Order of two Bloch levels at M in a tetragonal lattice with space group P4₂/mnm

A particle in the infinite continuum has H = −∇² + V, with

V = 0.2 C₁ − 0.4 C₂
C₁ = cos x cos z + cos y cos z
C₂ = sin x sin y cos z

The coordinates are the phases bᵢ·r of the cell's reciprocal basis, so ∇² = ∂x² + ∂y² + 0.75∂z², with energies in units of ħ²b₁²/2m. Reciprocal vectors G = (h, j, l) have integer entries, and |G|² = h² + j² + 0.75l².

At Bloch vector k = (1/2, 1/2, 0), sector A is even under (x, y, z) → (x, y, −z) and (−y + π, x + π, −z + π). Sector B is even under (y + π, −x + π, −z + π), and odd under (x, y, −z). Bound their lowest levels, E_A and E_B, and Δ = E_B − E_A.

Bounds and percentage ranges are rounded outwards (lower limits down, upper ones up), and each term in a sum's upper bound is rounded up. Percentages and bounds on Δ come from the printed numbers.

Term by term V ≥ −(0.2×2 + 0.4×1) = −0.8, and subdividing the cell proves V ≥ v = −0.501.

Sector A has symmetrized waves of kinetic energy 0.5, 1.25, 2.5, …, of which five are needed.

function | kinetic energy t | mean square
f₁ = cos(x/2) sin(y/2) | 0.5 | 1/4
f₂ = sin(x/2) cos(y/2) cos z | 1.25 | 1/8
f₃ = sin(3x/2 + y/2) cos z − sin(x/2 − 3y/2) cos z | 3.25 | 1/2
f₄ = sin(3x/2 − y/2) cos z − sin(x/2 + 3y/2) cos z | 3.25 | 1/2
f₅ = sin(3x/2) cos(3y/2) cos z | 5.25 | 1/8

C₁f₁ = (1/4) f₃ − (1/4) f₄
C₂f₁ = (1/4) f₂ + (1/8) f₃ + (1/8) f₄ − (1/4) f₅
Vf₁ = −0.1 f₂ − 0.1 f₄ + 0.1 f₅

So f₁ has energy θ = 0.5, and squared couplings (after normalization) w₂ = 0.1²/2 = 0.005, w₄ = 0.1²×2 = 0.02 and w₅ = 0.1²/2 = 0.005. Orthogonal to f₁, H ≥ t + v ≥ 1.25 − 0.501 = 0.749. By the Schur complement, any E below 0.749 with Σ w/(t + v − E) ≤ θ − E is a lower bound. At E = 0.471 the sum is 0.005/0.278 + 0.02/2.278 + 0.005/4.278 ≤ 0.0180 + 0.0088 + 0.0012 = 0.0280, and θ − E = 0.029, so E_A ≥ 0.471. Temple's inequality, with variance Σw = 0.03 and the second level at least 0.749, gives 0.5 − 0.03/0.249 ≥ 0.379. V averages 0 in f₄, so f₁ + u f₄ has energy (0.5 − 0.4 u + 6.5 u²)/(1 + 2 u²), and u = 0.036 gives E_A ≤ 0.493.

Sector B starts at t = 1.25, 3.25, 3.25, …, of which five are needed.

function | t | mean square
g₁ = sin(x/2) cos(y/2) sin z | 1.25 | 1/8
g₂ = cos(x/2) sin(y/2) sin 2z | 3.5 | 1/8
g₃ = sin(3x/2 + y/2) sin 2z + sin(x/2 − 3y/2) sin 2z | 5.5 | 1/2
g₄ = sin(3x/2 − y/2) sin 2z + sin(x/2 + 3y/2) sin 2z | 5.5 | 1/2
g₅ = cos(3x/2) sin(3y/2) sin 2z | 7.5 | 1/8

C₁g₁ = (1/8) g₃ + (1/8) g₄
C₂g₁ = (1/8) g₂ − (1/16) g₃ + (1/16) g₄ − (1/8) g₅
Vg₁ = −0.05 g₂ + 0.05 g₃ + 0.05 g₅

Here θ = 1.25, and w₂ = 0.05² = 0.0025, w₃ = 0.05²×4 = 0.01 and w₅ = 0.05² = 0.0025. E must stay below 3.25 − 0.501 = 2.749. At E = 1.2454 the sum is 0.0025/1.7536 + 0.01/3.7536 + 0.0025/5.7536 ≤ 0.00143 + 0.00267 + 0.00044 = 0.00454, and θ − E = 0.0046, so E_B ≥ 1.2454. Temple's inequality, with variance Σw = 0.015, gives 1.25 − 0.015/1.499 ≥ 1.2399. V averages 0 in g₃, so g₁ + u g₃ has energy (1.25 + 0.4 u + 22 u²)/(1 + 4 u²), and u = −0.012 gives E_B ≤ 1.2477.

So far 0.7524 ≤ Δ ≤ 0.7767, which already puts A lower. Now let P project on a sector's n functions of least kinetic energy, listed above or not. Ritz's upper bound ignores the rest. Schur's lower bound keeps the couplings to them, but lowers V to −0.501 among them. Aronszajn's lowers W = V + 0.501 ≥ 0 to WP(PWP)⁻¹PW, and also bounds the second level, which Temple's inequality needs.

sector | n | Ritz (upper) | Schur | Aronszajn | Temple | (upper − best lower)/splitting | time
A | 1 | 0.500 | 0.471 | 0.473 | 0.391 | 3.5% | 4 ms
A | 4 | 0.4934 | 0.4832 | 0.4835 | 0.4593 | 1.3% | 4 ms
A | 9 | 0.484955 | 0.484899 | 0.484900 | 0.484586 | 0.0072% | 4 ms
A | 23 | 0.4849076 | 0.4849046 | 0.4849046 | 0.4848706 | 0.00039% | 6 ms
B | 1 | 1.2500 | 1.2454 | 1.2455 | 1.2399 | 0.59% | 15 ms
B | 3 | 1.2500 | 1.2454 | 1.2455 | 1.2413 | 0.59% | 4 ms
B | 7 | 1.24653 | 1.24609 | 1.24609 | 1.24524 | 0.058% | 4 ms
B | 17 | 1.24612591 | 1.24612540 | 1.24612541 | 1.24612278 | 6.6×10⁻⁵% | 15 ms

Hence 0.76121781 ≤ Δ ≤ 0.76122131, and A is lower. Among all the levels at this k (uncertified), E_A is shared by bands 3 and 4 and E_B is shared by bands 9 and 10.

First-order perturbation theory gives Δ = 0.75. Second order gives 0.5 − 0.005/0.75 − 0.02/2.75 − 0.005/4.75 ≈ 0.485008 for A, which is provably too high, by 0.013% to 0.014% of |Δ|. For B it gives 1.25 − 0.0025/2.25 − 0.01/4.25 − 0.0025/6.25 ≈ 1.246136, which is provably too high, by 0.0013% to 0.0014% of |Δ|.

Against E_A ≈ 0.48490480 (from a more precise calculation), at n = 9 the Ritz value, 0.48495455, is 0.00004975 too high and the Schur bound, 0.48489988, is 0.00000492 too low. The omitted part of the state has mean kinetic energy 5.9 and mean potential −0.03 (uncertified), where the bound assumes −0.501. Giving every omitted function the least of their kinetic energies, 5.5, makes the Schur bound 0.48489306, which multiplies its error by 2.4. Using the floor −0.8 instead makes the Schur bound 0.48489628, which multiplies its error by 1.7.